Zero-range trimers of two identical ¹⁶⁸Er bosons and one ⁵³Cr atom

Two identical ¹⁶⁸Er bosons and one ⁵³Cr atom are at rest in the continuum, with orbital angular momentum L = 0. Units are such that ħ²/2m = 53/168 and 1. The ¹⁶⁸Er–⁵³Cr and ¹⁶⁸Er–¹⁶⁸Er pairs have zero-range s-wave forces, which act only while the third particle's wave number q is below Λ = 1. The scattering length is a₁ = −20, −100, −3000, ∞, 5000, 100 or 20 for the first, with a₂ = 30. Enclose the trimers' energies E = −B.

Bounds and ranges are rounded outwards (lower ends down, upper ends up), with λ and each entry of Schur's maximum rounded up. Percentage excesses come from the printed bounds.

Counting levels. Below the dimer threshold, the number of levels under −B equals the number of eigenvalues above 1 of the Skorniakov–Ter-Martirosian kernel K(q, q′) on 0 < q < Λ (Birman–Schwinger). With k = ħ²/2m, a pair ij and its spectator l have kinetic energy κp² + νq², where κ = kᵢ + kⱼ and ν = kₗ + kᵢkⱼ/κ, and d(q) is the pair's inverse scattering amplitude. Passing a particle k from a pair κ to a pair κ′ contributes w/(π sin φ) times the Legendre function Q₀(z) = artanh(1/z), where sin φ = k/√(κκ′) and w counts the exchanges:
¹⁶⁸Er–⁵³Cr has κ = 221/168 and ν ≈ 0.5553, so d₁(q) = √(0.4221q² + 0.7602B) − 1/a₁;
¹⁶⁸Er–¹⁶⁸Er has κ = 53/84 and ν ≈ 1.158, so d₂(q) = √(1.835q² + (84/53)B) − 1/a₂;
w = 1 and sin φ ≈ 0.7602 give K₁₁ ≈ 0.4187 Q₀[((221/168)q² + (221/168)q′² + B)/(2qq′)]/√(d₁(q) d₁(q′));
w = √2 and sin φ ≈ 0.3463 give K₁₂ ≈ 1.300 Q₀[((53/84)q² + (221/168)q′² + B)/((53/84)qq′)]/√(d₁(q) d₂(q′)).
K is symmetric, and its other blocks vanish. These decimals are rounded, and everything is calculated from the unrounded κ, ν and sin φ.

Scale invariance. At B = 1/a = 0 and without the cut-off, each block multiplies q^(is − 1/2) by 2w sinh(φs)/[s sin 2φ cosh(πs/2)], with q measured in units of √κ. At s = 0 these form the matrix [1.7485, 1.5394; 1.5394, 0], whose top eigenvalue is at most λ = 2.645. It falls to 1 at s₀ ∈ [1.09567, 1.09568], so when every a is infinite there is an Efimov tower, with energy ratios tending to exp(2π/s₀) ≈ 309.4. Since Q₀ is positive and falls as B grows, Schur's test rules out levels below −B if d(q) ≥ λq√(ν/κ) for all q < Λ. Take a₁ = 100, where the threshold is at B ≈ 0.0007011. The worst q is Λ, so B ≤ max of κ(λΛ√(ν/κ) + 1/a)² − νΛ², that is of 3.38 and 7.10.

Sharper tests. A trace of K² or K⁴ below 1 also excludes levels. For two-sided bounds, K is interpolated at n Gauss points on each of about 6 panels (more at shallower depths). Analyticity bounds the error in the Hilbert–Schmidt norm by a δ ∝ 3⁻ⁿ, and no eigenvalue moves by more. For the lowest level:
test | B ≥ | B ≤ | its excess over the best lower bound | time
Schur's test | – | 7.10 | 14337% | <0.01 s
tr K² < 1 | – | 0.0614 | 25% | 0.06 s
tr K⁴ < 1 | – | 0.049782 | 1.2% | 0.05 s
n = 7, δ ≈ 0.067 | 0.036 | 0.067 | 36% | 0.07 s
n = 10, δ ≈ 0.0025 | 0.0486 | 0.0498 | 1.3% | 0.09 s
n = 14, δ ≈ 3.1×10⁻⁵ | 0.049172 | 0.049186 | 0.014% | 0.1 s
n = 19, δ ≈ 1.3×10⁻⁷ | 0.04917911 | 0.04917926 | 0.00031% | 0.1 s
At that level K's largest eigenvalues in size are about 1.000, −0.339, 0.180, −0.048 and 0.037; all but the 1 are slack in the traces. The leading eigenvector is 75% ¹⁶⁸Er–⁵³Cr and 25% ¹⁶⁸Er–¹⁶⁸Er. As the depth below threshold shrinks, the three highest eigenvalues rise (uncertified; the trace runs over all, unrounded):
depth | first | second | third | tr K²
5 | 0.0321 | 0.00012 | 9.7×10⁻⁷ | 0.001140
0.5 | 0.3306 | 0.0171 | 0.00135 | 0.1222
0.05 | 0.9910 | 0.1768 | 0.0355 | 1.130
0.005 | 1.577 | 0.5049 | 0.1563 | 3.092
0.0005 | 1.988 | 0.8396 | 0.3175 | 5.390
5×10⁻⁶ | 2.253 | 1.053 | 0.4222 | 7.433
5×10⁻⁸ | 2.277 | 1.071 | 0.4299 | 7.658

The spectrum, with n = 19 (14 for the last column) and up to five levels. Depths are measured from the threshold.
a₁ | threshold B | depths of the levels | any other is shallower than
−20 | 0.0007011 | [0.02943, 0.02944] | 7×10⁻⁸
−100 | 0.0007011 | [0.04155, 0.04156] | 7×10⁻⁸
−3000 | 0.0007011 | [0.04482, 0.04483] | 7×10⁻⁸
∞ | 0.0007011 | [0.04494, 0.04495] | 7×10⁻⁸
5000 | 0.0007011 | [0.04501, 0.04502] | 7×10⁻⁸
100 | 0.0007011 | [0.04847, 0.04848]; [5.724×10⁻⁵, 5.725×10⁻⁵] | 7×10⁻⁸
20 | 0.003289 | [0.06154, 0.06155]; [0.0004316, 0.0004317] | 3×10⁻⁷